Si¹²⁺, 2p3p ³P: a two-sided bound from the variance of an open-shell trial state

Electrons 1 and 2 move around a fixed nucleus of charge 14. Their distances from it are a and b, and from each other u, and ∇ acts on the coordinates of both. E is the second level with orbital angular momentum 1 and even parity whose spatial part is antisymmetric in 1 and 2. In units of 1/14 bohr and 196 hartree
  H = −∇²/2 + V, with V = −1/a − 1/b + 1/(14u).
The task is to bound E from both sides, without a basis set.

The configurations are |a − b| ≤ u ≤ a + b. The cosines of the triangle's angles at 1, 2 and the nucleus are c₁ = (a² + u² − b²)/(2au), c₂ = (b² + u² − a²)/(2bu) and c = (a² + b² − u²)/(2ab). The Cartesian coordinates x₁, y₁, x₂, y₂ are measured from the nucleus. States of this symmetry can be taken to be ψ = χ(F(a, b, u) + F(b, a, u)), where χ = x₁y₂ − y₁x₂. As ∇²χ = 0, ∇²(χf) = χΔf, where Δf = ∇²f + 2∇χ·∇f/χ. Then
  |∇a|² = 1, |∇b|² = 1, |∇u|² = 2, ∇a·∇b = 0, ∇a·∇u = c₁, ∇b·∇u = c₂, Δa = 4/a, Δb = 4/b, Δu = 8/u.
Hψ has the same form, with F replaced by VF − ΔF/2.

Let E₊ be the next level of this symmetry above E, and E₋ the one below. On these states (H − E)(H − E₊) ≥ 0 and (H − E₋)(H − E) ≥ 0, as no level lies between. For a trial state with E₋ < ⟨H⟩ < E₊ and variance σ² = ⟨H²⟩ − ⟨H⟩², that gives
  ⟨H⟩ − σ²/(E₊ − ⟨H⟩) ≤ E ≤ ⟨H⟩ + σ²/(⟨H⟩ − E₋) (the Temple–Kato inequalities).
E₋ may be replaced by a variational upper bound that is still below ⟨H⟩. E₊ may be replaced by a proved lower bound that is still above ⟨H⟩, but not by a variational estimate, which is too high. So first bound E₊ from below.

Leaving out the repulsion can only lower each level. In what is left, K = −∇²/2 − 1/a − 1/b, the electrons move independently in hydrogen-like orbitals of energy −1/(2n²). Its lowest states of this symmetry are 2p², 2p3p, 2p4p and so on, so this alone gives E₊ ≥ −5/32 ≈ −0.156. From here on, proved bounds are rounded outwards at each step, starting from unrounded values. The final window comes from the printed bounds, as does its share of the binding energy, which is rounded up.

To keep part of the repulsion, use Bazley's projection. For orthonormal states |i⟩ and the matrix U with entries ⟨i|u|j⟩, Cauchy–Schwarz gives 1/u ≥ Σ|i⟩(U⁻¹)ᵢⱼ⟨j|. Take the N lowest states of K. Then H is above an operator that is K + U⁻¹/14 on their span, and K on the rest.
  state | level of K | its row of U, up to the diagonal
  2p² | −1/4 | 7.2188
  2p3p | −13/72 | −1.9405, 13.4667
  2p4p | −5/32 | −0.7519, −3.5546, 23.6296
E₊ is at least the smaller of the N × N matrix's third eigenvalue and the first level of K that is left out.
  N | third eigenvalue | first level left out
  3 | −0.1531 | −0.1450
With the exact U, N = 3 proves E₊ ≥ −0.1531.

For the level below, the trial state with F = exp(−0.45a − 0.53b) proves E₋ ≤ −0.2384.

Now take F = P exp(−S), with S = αa + βb, where α < β, so that electron 1 is the outer one. Then
  VF − ΔF/2 = (WP + ∇S·∇P − ΔP/2) exp(−S), with W = V + ΔS/2 − |∇S|²/2 = (2α − 1)/a + (2β − 1)/b + 1/(14u) − α²/2 − β²/2.
The variance is the squared norm of (H − ⟨H⟩)ψ for a normalized ψ. Minimizing σ² itself can drift to the higher, more diffuse levels, where it is smaller. A large variational calculation, which is no part of the proof, puts E near e = −0.1739 (computed), so minimize ⟨(H − e)²⟩ = σ² + (⟨H⟩ − e)² instead.
Each round shows how much of the variance lies in a few regions, which are set from that calculation, but chooses its term by scanning a fixed list of 35 terms for P. Any that push α too low or above 0.94β are set aside. The best of the rest, one of the next four and a few drawn at random are shortlisted and optimized more precisely, and the best of them is kept. The tables leave out near-ties with it. For each state that is kept, P is optimized again after S is rounded. These rounds are only computed, and the last state is then treated rigorously.

The outer orbital has one radial node, so start with S = 0.32a + 0.497b and P = −6.2 + a.
Then ⟨H⟩ ≈ −0.1738183 and σ² ≈ 9.7×10⁻⁶. Temple's correction is about 9.7×10⁻⁶/0.021 ≈ 4.6×10⁻⁴.

Round 1. Of six regions, which may overlap, those with the most variance are:
  region | probability | share of σ²
  u < 5 | 8% | 62%
  max(a, b) < 5 | 11% | 58%
  c > 0.6 | 10% | 50%
Some shortlisted terms have these values of ∇S·∇g − Δg/2:
  g = b: β − 2/b
  g = b²/(5 + a + b)²: −5/(5 + a + b)² + 2βb/(5 + a + b)² + 4b²/(a(5 + a + b)³) + 8b/(5 + a + b)³ − 2αb²/(5 + a + b)³ − 2βb²/(5 + a + b)³ − 6b²/(5 + a + b)⁴
With all the parameters optimized again for each shortlisted term:
  term | its coefficient | ⟨(H − e)²⟩
  b | 0.056 | 5.71×10⁻⁶
  u/(5 + a + b) | −0.30 | 6.03×10⁻⁶
  b²/(5 + a + b)² | 3.2 | 7.92×10⁻⁶
  u/(5 + a + b)² | −4.1 | 3.90×10⁻⁶
  au/(10 + u) | −0.019 | 9.49×10⁻⁶
Keep u/(5 + a + b)². Rounded, S = 0.319a + 0.498b and P = −6.1 + a − 4u/(5 + a + b)².
Then ⟨H⟩ ≈ −0.1738237 and σ² ≈ 3.9×10⁻⁶. Temple's correction is about 3.9×10⁻⁶/0.021 ≈ 1.9×10⁻⁴.

Round 2. Of six regions, which may overlap, those with the most variance are:
  region | probability | share of σ²
  u < 5 | 7% | 29%
  min(a, b) < 2 | 7% | 23%
  c > 0.6 | 11% | 49%
Some shortlisted terms have these values of ∇S·∇g − Δg/2:
  g = u²: −10 + 2αuc₁ + 2βuc₂
  g = au: −4a/u − 2u/a − c₁ + αu + αac₁ + βac₂
  g = bu: −4b/u − 2u/b − c₂ + βu + αbc₁ + βbc₂
  g = a²u: −4a²/u − 5u − 2ac₁ + 2αau + αa²c₁ + βa²c₂
With all the parameters optimized again for each shortlisted term:
  term | its coefficient | ⟨(H − e)²⟩
  ab/(5 + a + b) | 0.051 | 3.23×10⁻⁶
  u² | 0.0014 | 1.71×10⁻⁶
  au | 0.0033 | 1.40×10⁻⁶
  bu | 0.0030 | 2.18×10⁻⁶
  a²u | 0.00025 | 1.71×10⁻⁶
Keep au. Rounded, S = 0.32a + 0.5b and P = −6.23 + a − 5.3u/(5 + a + b)² + 0.0033au.
Then ⟨H⟩ ≈ −0.1738510 and σ² ≈ 1.4×10⁻⁶. Temple's correction is about 1.4×10⁻⁶/0.021 ≈ 6.7×10⁻⁵.

Round 3. Of six regions, which may overlap, those with the most variance are:
  region | probability | share of σ²
  u < 5 | 7% | 52%
  max(a, b) < 5 | 11% | 46%
  c > 0.6 | 10% | 45%
Some shortlisted terms have these values of ∇S·∇g − Δg/2:
  g = ab: −2a/b − 2b/a + αb + βa
With all the parameters optimized again for each shortlisted term:
  term | its coefficient | ⟨(H − e)²⟩
  au/(10 + u) | −0.023 | 1.36×10⁻⁶
  b²/(5 + a + b)² | 1.5 | 9.72×10⁻⁷
  (a² + b² − u²)/(5 + a + b) | no gain (meaning under about 1%)
  ab | 0.0027 | 1.14×10⁻⁶
Keep b²/(5 + a + b)². Rounded, S = 0.316a + 0.502b and P = −6.41 + a − 5.2u/(5 + a + b)² + 0.003au + 1.5b²/(5 + a + b)².
Then ⟨H⟩ ≈ −0.17385529 and σ² ≈ 9.8×10⁻⁷. Temple's correction is about 9.8×10⁻⁷/0.021 ≈ 4.7×10⁻⁵.

Round 4. Of six regions, which may overlap, those with the most variance are:
  region | probability | share of σ²
  u < 5 | 7% | 62%
  max(a, b) < 5 | 11% | 53%
  c > 0.6 | 10% | 48%
Some shortlisted terms have these values of ∇S·∇g − Δg/2:
  g = 1/(5 + a + b): 2/(a(5 + a + b)²) + 2/(b(5 + a + b)²) − α/(5 + a + b)² − β/(5 + a + b)² − 2/(5 + a + b)³
  g = au²: −10a − 2u²/a − 2uc₁ + αu² + 2αauc₁ + 2βauc₂
  g = 1/(5 + a + b)²: 4/(a(5 + a + b)³) + 4/(b(5 + a + b)³) − 2α/(5 + a + b)³ − 2β/(5 + a + b)³ − 6/(5 + a + b)⁴
With all the parameters optimized again for each shortlisted term:
  term | its coefficient | ⟨(H − e)²⟩
  (a² + b² − u²)/(5 + a + b)³ | −2.1 | 7.84×10⁻⁷
  1/(5 + a + b) | −1.3 | 8.96×10⁻⁷
  u² | 0.00025 | 9.62×10⁻⁷
  au² | no gain
  1/(5 + a + b)² | −5.8 | 8.82×10⁻⁷
  u²/(5 + a + b) | 0.0059 | 9.45×10⁻⁷
Keep (a² + b² − u²)/(5 + a + b)³. Rounded, S = 0.315a + 0.502b and P = −6.36 + a − 6.1u/(5 + a + b)² + 0.0026au + 1.5b²/(5 + a + b)² − 2(a² + b² − u²)/(5 + a + b)³.
Then ⟨H⟩ ≈ −0.17385505 and σ² ≈ 8.0×10⁻⁷. Temple's correction is about 8.0×10⁻⁷/0.021 ≈ 3.8×10⁻⁵.

Round 5. Of six regions, which may overlap, those with the most variance are:
  region | probability | share of σ²
  u < 5 | 7% | 55%
  max(a, b) < 5 | 10% | 44%
  c > 0.6 | 10% | 46%
Some shortlisted terms have these values of ∇S·∇g − Δg/2:
  g = bu²: −10b − 2u²/b − 2uc₂ + βu² + 2αbuc₁ + 2βbuc₂
  g = u: −4/u + αc₁ + βc₂
With all the parameters optimized again for each shortlisted term:
  term | its coefficient | ⟨(H − e)²⟩
  (a − b)²/(5 + a + b)² | 0.044 | 7.67×10⁻⁷
  ab/(5 + a + b) | −0.016 | 7.50×10⁻⁷
  u/(5 + a + b) | −0.34 | 6.65×10⁻⁷
  bu² | 0.000050 | 7.11×10⁻⁷
  u | −0.015 | 6.84×10⁻⁷
  bu | no gain
Keep u/(5 + a + b). Rounded, S = 0.317a + 0.502b and P = −6.3 + a − 3.8u/(5 + a + b)² + 0.00346au + 1.27b²/(5 + a + b)² − 2.7(a² + b² − u²)/(5 + a + b)³ − 0.285u/(5 + a + b).
Then ⟨H⟩ ≈ −0.17385560 and σ² ≈ 6.8×10⁻⁷. Temple's correction is about 6.8×10⁻⁷/0.021 ≈ 3.2×10⁻⁵.

Round 6. Of six regions, which may overlap, those with the most variance are:
  region | probability | share of σ²
  u < 5 | 7% | 51%
  max(a, b) < 5 | 10% | 37%
  c > 0.6 | 10% | 46%
With all the parameters optimized again for each shortlisted term:
  term | its coefficient | ⟨(H − e)²⟩
  (a − b)²/(10 + u) | no gain
  bu | 0.00099 | 6.17×10⁻⁷
  u | no gain
  1/(5 + a + b)² | −6.1 | 5.79×10⁻⁷
  (a² + b² − u²)/(5 + a + b)² | 0.33 | 6.10×10⁻⁷
Keep 1/(5 + a + b)². Rounded, S = 0.317a + 0.502b and P = −6.27 + a − 2.3u/(5 + a + b)² + 0.004au + 1.1b²/(5 + a + b)² − 2.6(a² + b² − u²)/(5 + a + b)³ − 0.43u/(5 + a + b) − 6/(5 + a + b)².
Then ⟨H⟩ ≈ −0.17385534 and σ² ≈ 5.8×10⁻⁷. Temple's correction is about 5.8×10⁻⁷/0.021 ≈ 2.8×10⁻⁵.

Round 7. Of six regions, which may overlap, those with the most variance are:
  region | probability | share of σ²
  u < 5 | 7% | 36%
  min(a, b) < 2 | 7% | 25%
  c > 0.6 | 10% | 46%
Some shortlisted terms have these values of ∇S·∇g − Δg/2:
  g = a²: 2αa − 5
With all the parameters optimized again for each shortlisted term:
  term | its coefficient | ⟨(H − e)²⟩
  au² | −0.000096 | 3.98×10⁻⁷
  au/(10 + u) | 0.057 | 4.82×10⁻⁷
  b(a² + b² − u²)/(5 + a + b)³ | no gain
  a² | 0.022 | 4.89×10⁻⁷
  a²u | −0.00019 | 4.34×10⁻⁷
  (a² + b² − u²)/(5 + a + b) | 0.010 | 5.46×10⁻⁷
Keep au². Rounded, S = 0.318a + 0.5024b and P = −6.27 + a + 0.67u/(5 + a + b)² + 0.0074au + 1.1b²/(5 + a + b)² − 3(a² + b² − u²)/(5 + a + b)³ − 0.83u/(5 + a + b) − 10/(5 + a + b)² − 0.0001au².
Then ⟨H⟩ ≈ −0.17385549 and σ² ≈ 4.0×10⁻⁷. Temple's correction is about 4.0×10⁻⁷/0.021 ≈ 1.9×10⁻⁵.
One more round still finds a gain, but only seven were planned, so stop here.

For the last state kept, quadrature with rigorous error bounds gives ⟨H⟩ ≈ −0.17385549 and σ² ≤ 4.03×10⁻⁷. The corrections are at most 4.03×10⁻⁷/0.0207 ≤ 1.95×10⁻⁵ below and 4.03×10⁻⁷/0.0645 ≤ 6.25×10⁻⁶ above, which proves −0.1738750 ≤ E ≤ −0.17384924.

The window is 2.6×10⁻⁵ wide, at most 5.3×10⁻⁴ of the binding energy below the continuum for this symmetry at −0.125. For comparison, the large variational calculation gives E ≈ −0.173858 (computed).